Proving the ground-state spin of a seven-site cluster with 14 bonds as a site energy varies

The seven sites have one orbital each, and the 14 bonds are 1–2–…–7, 1–6, 1–7, 2–4, 2–6, 3–6, 3–7, 4–7 and 5–7. The Hamiltonian is H = −t Σ hᵢⱼ + U Σ nᵢ↑nᵢ↓, where hᵢⱼ = Σσ (c†ᵢσ cⱼσ + h.c.) hops along a bond. Here t = 1 and U = 12, so energies are in units of t.

Let H(λ) be this Hamiltonian with the energy of sites 2 and 4 lowered by λ. E(S) is the finite model's lowest energy with four electrons and total spin S. Which spin is lowest at each point of 0 ≤ λ ≤ 1?

Lower bounds are rounded down, intervals where the spin is proved are rounded inwards, and those that contain a crossing outwards. Percentages come from the printed intervals.

Values on a grid prove nothing in between, but each E is a minimum of functions linear in λ, and so is concave. It therefore lies above the chord through any two lower bounds, between their points, and below the straight line ⟨H(λ)⟩ of any one trial state, whose slope is that state's occupation of the shifted sites, with a minus sign. The lower bounds below come from verified Cholesky factorizations (the numbers of multiplets are 196 for S = 0 and 210 for S = 1; 0.2 s in all), and the lines from the lowest state at each point, rounded upwards.

λ | E(0) ≥ | line above E(0) | E(1) ≥ | line above E(1) | other spins ≥
0 | −7.3515 | −7.3514 − 1.2782λ | −7.3660 | −7.3659 − 1.1657λ | −4.9699
0.12 | −7.5069 | −7.3494 − 1.3121λ | −7.5084 | −7.3635 − 1.2065λ | −5.1257
0.2 | −7.6128 | −7.3458 − 1.3344λ | −7.6060 | −7.3592 − 1.2332λ | −5.2313
0.5 | −8.0254 | −7.3176 − 1.4154λ | −7.9905 | −7.3257 − 1.3293λ | −5.6404
1 | −8.7646 | −7.2257 − 1.5388λ | −8.6920 | −7.2192 − 1.4727λ | −6.3673

The lines above E(0) from λ = 0.5 and 1 meet at λ ≈ 0.74473, at a height of −8.3717. The nearest rival chord, under E(1), is at −8.3339 there and clears both ends too, so S = 0 on that whole interval. Between λ = 0.12 and 0.2, the chord under E(0) minus the line −7.3635 − 1.2065λ above E(1) goes from 0.00138 to −0.0080, which gives S = 1 from 0.12 up to 0.131. Between λ = 0.2 and 0.12, the chord under E(1) minus the line −7.3458 − 1.3344λ above E(0) goes from 0.00668 to −0.002472, which gives S = 0 from 0.2 down to 0.142. The points were chosen one at a time, each near the middle of a long stretch that was still open. Using every interval's chords and the lines from its two ends, they decide this much:

point added | proved | share of the range left open
0 and 1 | S = 1 on (0, 0.05); S = 0 on (0.66, 1) | 61%
0.5 | S = 1 on (0, 0.07); S = 0 on (0.3, 1) | 23%
0.2 | S = 1 on (0, 0.105); S = 0 on (0.151, 1) | 4.6%
0.12 | S = 1 on (0, 0.131); S = 0 on (0.137, 1) | 0.60%

The triplet and the singlet cross somewhere in 0.131 ≤ λ ≤ 0.137. At λ = 0.12 their lines' slopes are −1.2065 and −1.3121, so raising λ favours the singlet.